A one-dimensional complex A₃B₂ with contact forces

The real line holds three bosons A of mass 4 and charge −1 and two bosons B of mass 9 and charge 1. H = Σpᵢ²/2mᵢ + Σgᵢⱼδ(xᵢ − xⱼ) over ten pairs (ħ = 1), with the charges' products g(AA) = 1, g(AB) = −1 and g(BB) = 1. Is A₃B₂ stable, and where is the bottom E of its spectrum?

Decimal bounds are rounded outwards (lower ones down, upper ones up). Percentages come from the printed bounds.

A pair of reduced mass μ has the cusp exp(−κ|x|), with κ = −μg: κ(AA) = −1 × 2 = −2, κ(AB) = 1 × 36/13 = 36/13 and κ(BB) = −1 × 9/2 = −9/2. So AB is bound at −½ × 36/13 × 1 = −18/13.

Hall–Post: the internal kinetic energy is the sum of the pairs' relative ones with weights (mᵢ + mⱼ)/30, and each weight divides that pair's energy. Dropping the AA and BB repulsion leaves E ≥ −6 × (18/13)/(13/30) = −3240/169 ≥ −19.1716.

Barta: E is at least the least Hψ/ψ of any positive ψ. The product ψ of the ten cusps cancels every δ, and decays in each gap at the rate a = Σκ of the pairs spanning it. With vᵢ = −∂ᵢ ln ψ/mᵢ, the six orderings up to reflection have
ordering | a | v | Hψ/ψ = −Σ½mv²
AAABB | 20/13, 92/13, 216/13, 99/26 | −5/13, −18/13, −31/13, 37/26, 11/26 | −50/169 − 648/169 − 1922/169 − 12321/1352 − 1089/1352 = −17185/676
AABAB | 20/13, 92/13, −5/26, 99/26 | −5/13, −18/13, 21/26, −1, 11/26 | −50/169 − 648/169 − 3969/1352 − 2 − 1089/1352 = −6673/676
AABBA | 20/13, 92/13, −5/26, 20/13 | −5/13, −18/13, 21/26, −5/26, 5/13 | −50/169 − 648/169 − 3969/1352 − 225/1352 − 50/169 = −5089/676
ABAAB | 20/13, −5/26, −5/26, 99/26 | −5/13, 5/26, 0, −1, 11/26 | −50/169 − 225/1352 − 2 − 1089/1352 = −2209/676
ABABA | 20/13, −5/26, −5/26, 20/13 | −5/13, 5/26, 0, −5/26, 5/13 | −50/169 − 225/1352 − 225/1352 − 50/169 = −625/676
BAAAB | 99/26, −5/26, −5/26, 99/26 | −11/26, 1, 0, −1, 11/26 | −1089/1352 − 2 − 2 − 1089/1352 = −3793/676
The least value, in AAABB, proves E ≥ −17185/676 ≥ −25.4216. The rate between AB and A₂B is −5/26, so ψ is not normalizable and is no trial state.

The v need not be a gradient. Squaring ∂ᵢ + mᵢvᵢ proves E ≥ −max Σ½mv² whenever the separation speeds of two neighbours, before and after their exchange, add up to at least −2g: −2 for AA, 2 for AB and −2 for BB. The optimum rounds to this, with v reversed and negated in mirror images.
ordering | v | Σ½mv²
AAABB | −0.01, −0.3, −1.3, 0.7, 0 | 5.7652
AABAB | −0.23, −1.23, −0.07, −0.07, 0.75 | 5.6947
AABBA | −0.11, −1.11, 0.55, −0.36, 0.82 | 5.77765
ABAAB | −0.91, −0.35, 0.49, −0.51, 0.75 | 5.7391
ABABA | −1.08, −0.34, 0, 0.34, 1.08 | 5.706
BAAAB | −0.44, 1, 0, −1, 0.44 | 5.7424
In AABBA, for instance, AA has 2 × (−1) = −2, AB has 1.66 + 0.34 = 2 with ABABA, BB has 2 × (−0.91) = −1.82 and BA has 1.18 + 0.82 = 2 with AABAB. Hence E ≥ −5.77765.

For an upper bound, let the rate in a gap depend freely on the two groups that it separates: a = 2.7 for A–A₂B₂, 5.5 for B–A₃B, 7.1 for A₂–AB₂, 3.3 for AB–A₂B and 13.4 for B₂–A₃.
ordering | probability | v | Σ½mv² | contacts Σga
AAABB | 0.0302 | −0.675, −1.1, −1.575, 79/90, 11/18 | 13.44 | 2.7 + 7.1 − 13.4 + 5.5 = 1.9
AABAB | 0.1226 | −0.675, −1.1, 19/45, −0.55, 11/18 | 6.419 | 2.7 − 7.1 − 3.3 − 5.5 = −13.2
AABBA | 0.2498 | −0.675, −1.1, 19/45, 1/15, 0.675 | 5.065 | 2.7 − 7.1 + 3.3 − 2.7 = −3.8
ABAAB | 0.2639 | −0.675, −1/15, 0, −0.55, 11/18 | 3.217 | −2.7 − 3.3 + 3.3 − 5.5 = −8.2
ABABA | 0.2687 | −0.675, −1/15, 0, 1/15, 0.675 | 1.863 | −2.7 − 3.3 − 3.3 − 2.7 = −12
BAAAB | 0.0648 | −11/18, 0.55, 0, −0.55, 11/18 | 4.571 | −5.5 + 3.3 + 3.3 − 5.5 = −4.4
The unrounded entries give E ≤ −4.0804, and sums of 3, 8 and 24 such functions, with identical particles told apart and then symmetrized, give −4.2219, −4.3816 and −4.4393 (9.0 s).

Against E ≤ −4.4393, relative gaps are 332% for Hall–Post, 473% for Barta and 29% for the unrounded v, whose bound is −5.7457 (20 ms). Dropping the AA repulsion lowers that to −9.343. Dropping the BB repulsion lowers that to −6.853.

The same bound on the fragments gives thresholds of at least −4.6325 for A + A₂B₂, at least −3.5801 for AB + A₂B, at least −2.8574 for A₂ + AB₂, at least −2.6738 for B + A₃B and 0 for B₂ + A₃. The upper bound is not below the value for A + A₂B₂, so stability is left open.